How low can the lattice energy of rigid-ion Zn₂NF be, over all crystal structures?

Ions are modelled as classical hard spheres with central point charges: Zn²⁺ of radius 0.6 Å, N³⁻ of radius 1.45 Å and F⁻ of radius 1.35 Å. Two ions that don't overlap have the energy Z_i Z_j/r, with r in Å, so the unit is e²/(4πε₀ Å), about 14.4 eV. The radii only define a model, which needn't reproduce a real compound. Bound E₀, the infimum of the Ewald energy per formula unit over all periodic arrangements with the composition Zn₂NF, at any density and with any cell.

Bounds are rounded outwards (lower ones down, upper ones up), and the separate crystals' energies up. Gaps come from the printed bounds, as does the final percentage saved, which is rounded up.

Onsager spreads each charge over its ion's surface. By Newton's theorem no pair energy changes, and the total with the self-energies Z²/(2R) is a nonnegative field energy. So E₀ ≥ −(8/0.6 + 9/1.45 + 1/1.35)/2 ≈ −(13.3333 + 6.2069 + 0.7407)/2 ≥ −10.15. Shells of like sign may overlap, since that only lowers their repulsion. So the cations' shells can grow by δ if the anions' shrink by δ. The best δ solves 8/(0.6 + δ)² = 9/(1.45 − δ)² + 1/(1.35 − δ)², and δ = 0.36 gives E₀ ≥ −(8/0.96 + 9/1.09 + 1/0.99)/2 ≈ −(8.3333 + 8.2569 + 1.0101)/2 ≥ −8.81.

The contact distances are Zn–Zn 1.2, Zn–N 2.05, Zn–F 1.95, N–N 2.9, N–F 2.8, F–F 2.7, and the radius ratios are 0.41 and 0.44. Each structure type (or its antitype) below has its free parameters tuned within a range and is shrunk until ions touch. Only the nearest shells are listed.
type | N around Zn | F around Zn | touching, to 0.5% | volume (Å³) | E, at most
γ-LiFeO₂ (c/a = 2.3) | 3 at 2.05, 4 at 3.88 | 2 at 2.05, 1 at 2.61 | Zn–N | 38.5 | −7.382
α-NaFeO₂ (c/a = 4.21) | 3 at 2.05, 1 at 3.31 | 3 at 2.12, 1 at 3.18 | Zn–N, N–F | 35.6 | −7.326
chalcopyrite (c/a = 2.1) | 2 at 2.05, 2 at 3.71 | 2 at 1.95, 2 at 3.76 | Zn–N, Zn–F | 49.2 | −6.924
The first is I4₁/amd (origin choice 1) with a = 4.062 and c/a = 2.297, N at (0, 0, 0), F at (0, 0, 1/2), Zn at (0, 0, 0.22). Separate crystals, (1/2) Zn₃N₂ (corundum type, −12.201 each) + (1/2) ZnF₂ (rutile type, −2.444 each), give −7.322.
The γ-LiFeO₂ type lies 1.428 above the better smearing bound. No shells overlap in it, so all of that is field energy.

More generally, replace each pair energy by a smooth h_ij(r) that is no larger beyond contact. If the matrix of Fourier transforms ĥ_ij(k) is positive semidefinite, the sum of h over all pairs and self-pairs is a sum of squares over k, so E₀ ≥ −[2h_ZnZn(0) + h_NN(0) + h_FF(0)]/2. A semidefinite program takes h_ij as a Gaussian-smoothed pair energy plus a polynomial in r² times a Gaussian, and interval arithmetic verifies it. Its dual is the relaxed optimum, a set of neighbour shells (uncertified, and counted only above 0.02 neighbours) that no crystal need have. Gaps are relative to the best lattice energy found.
method | N touching Zn | F touching Zn | h_ZnZn(0), h_NN(0), h_FF(0) | lower bound | gap | seconds (per Gaussian width)
ionic radii | – | – | 6.667, 6.207, 0.741 | −10.15 | 37% | –
shifted radii | – | – | 4.167, 8.257, 1.010 | −8.81 | 19% | –
degree 3 | 5.06 | 1.77 | 3.492, 7.948, 0.979 | −7.956 | 7.8% | 0.4
degree 7 | 4.61 | 1.63 | 3.282, 8.087, 0.992 | −7.822 | 6.0% | 0.6
degree 15 | 4.54 | 1.6 | 3.259, 8.092, 0.991 | −7.801 | 5.7% | 1.4
degree 23 | 4.54 | 1.6 | 3.262, 8.085, 0.990 | −7.800 | 5.7% | 3.0
So −7.800 ≤ E₀ ≤ −7.382.

nearest shells | relaxed optimum | γ-LiFeO₂ type
Zn around Zn | 10.7 at 2.62, 14.4 at 3.94 | 2 at 2.70, 4 at 2.93
N around Zn | 4.54 at 2.05, 4.07 at 3.53 | 3 at 2.05, 4 at 3.88
F around Zn | 1.6 at 1.95, 1.54 at 3.41 | 2 at 2.05, 1 at 2.61
N around N | 10.3 at 2.90, 9.75 at 4.28 | 4 at 3.09, 4 at 4.06
F around N | 4.33 at 2.80, 4.15 at 4.17 | 4 at 2.87, 4 at 3.09
F around F | 1.29 at 5.09, 13 at 5.85 | 4 at 3.09, 4 at 4.06
Without the hard cores between like charges, the bound falls to −7.852, and the optimum has N–N pairs at 2.80 and N–F pairs at 2.68.

So forming Zn₂NF from the separate crystals above can save at most 6.6% of their lattice energy.